A wire network of four cells at flux 3/8 per square

1 · · · · ·
2 3 2 2 · ·
2 2 2 2 2 2
4 2 2 · · ·

Equal digits mark the unit squares of one cell, and thin wires follow the cells' outlines. With f = 3/8 flux quanta per square, bound the lowest eigenvalue λ of (−i d/ds − a)², where a is the vector potential along a wire and junctions are Kirchhoff. In a superconductor, λ sets the Little–Parks shift of Tc.

Bounds are rounded outwards (lower ones down, upper ones up). Percentages come from the printed bounds.

From the picture's lower left corner, the junctions are at A(0, 3), B(1, 3), C(2, 3), D(0, 1), E(1, 0). A ring of length P whose flux is δ from an integer costs at least (2πδ/P)². Share out each wire's kinetic energy among rings:

cells enclosed | wires | P | flux | level | share | share×level ≥
1 | AB AB′ | 4 | 3/8 | 9π²/256 | 1/6 | 0.0578
3 | BC BC′ | 4 | 3/8 | 9π²/256 | 1/6 | 0.0578
4 | DE DE′ | 4 | 3/8 | 9π²/256 | 1/6 | 0.0578
1, 2 | AB′ AD BC′ CE DE | 22 | 9/2 | π²/484 | 1/6 | 0.0033
2, 3 | AB AD BC CE DE | 18 | 9/2 | π²/324 | 2/3 | 0.0203
2, 4 | AB AD BC′ CE DE′ | 20 | 9/2 | π²/400 | 1/6 | 0.0041

No wire's shares may exceed 1 in all, and each wire collects share×level from every ring through it. The phase θ is for later.

wire | cells beside it | ℓ | θ = 2πf∫x dy | share used | cost per probability
AB | 1, 2 | 1 | 0 | 1 | 0.0578 + 0.0203 + 0.0041 = 0.0822
AB′ | 1 | 3 | −3π/4 | 1/3 | 0.0578 + 0.0033 = 0.0611
AD | 2 | 2 | 0 | 1 | 0.0033 + 0.0203 + 0.0041 = 0.0277
BC | 3 | 1 | 0 | 5/6 | 0.0578 + 0.0203 = 0.0781
BC′ | 2, 3 | 3 | 3π/4 | 1/2 | 0.0578 + 0.0033 + 0.0041 = 0.0652
CE | 2 | 12 | −39π/4 | 1 | 0.0033 + 0.0203 + 0.0041 = 0.0277
DE | 2, 4 | 2 | −3π/4 | 1 | 0.0578 + 0.0033 + 0.0203 = 0.0814
DE′ | 4 | 2 | 0 | 1/3 | 0.0578 + 0.0041 = 0.0619

The cheapest wire bounds the whole, so λ ≥ 0.0277, set by AD and CE. From above, London's trial state has constant modulus. If its phase winds (0, 5, 0, 0) times around the cells, its loop currents 2πj obey Kirchhoff's equations, with lengths as resistances and winding − flux as the source:

4j₁ − j₂ = −3/8
−j₁ + 20j₂ − 3j₃ − 2j₄ = 5 − 33/8
−3j₂ + 4j₃ = −3/8
−2j₂ + 4j₄ = −3/8

Thus j ≈ (−0.08902, 0.01894, −0.07955, −0.08428), and Σj×(right side) ≈ 0.1114. Times 4π², over the total length 26, this gives λ ≤ 0.1692. The windings (0, 4, 0, 0) give the next-lowest value, 0.2037.

Solving on each wire gives an exact count. The levels below k² number Σ⌊kℓ/π⌋ plus the negative pivots of the Hermitian matrix with diagonal Σ cot kℓ and off-diagonals −Σexp(iθ)/sin kℓ.

Here every kℓ is below π, so only the pivots count.

k | pivots, A to E | count
0.2211 | 7.84, 9.80, 2.53, 5.46, 0.020 | 0
0.2212 | 7.84, 9.80, 2.52, 5.46, −0.00055 | 1

The count gives 0.048885 ≤ λ ≤ 0.048930. The rings reach 57% of that upper bound, and London's exceeds it by 246%.

The three methods at this and other fields:

flux f | rings' bound, best shares | λ | London's bound | windings
1/20 | 0.00984 | 0.0154 to 0.0155 | 0.0158 | (0, 1, 0, 0)
1/10 | 0.0100 | 0.0164 to 0.0165 | 0.0172 | (0, 1, 0, 0)
1/5 | 0.0184 | 0.0416 to 0.0417 | 0.0686 | (0, 2, 0, 0)
3/10 | 0.0186 | 0.0453 to 0.0454 | 0.109 | (0, 4, 0, 0)
3/8 | 0.0292 | 0.048885 to 0.048930 | 0.170 | (0, 5, 0, 0)
2/5 | 0.0157 | 0.0491 to 0.0492 | 0.183 | (0, 5, 0, 0)
1/2 | 0.0299 | 0.0505 to 0.0506 | 0.285 | (0, 5, 1, 1)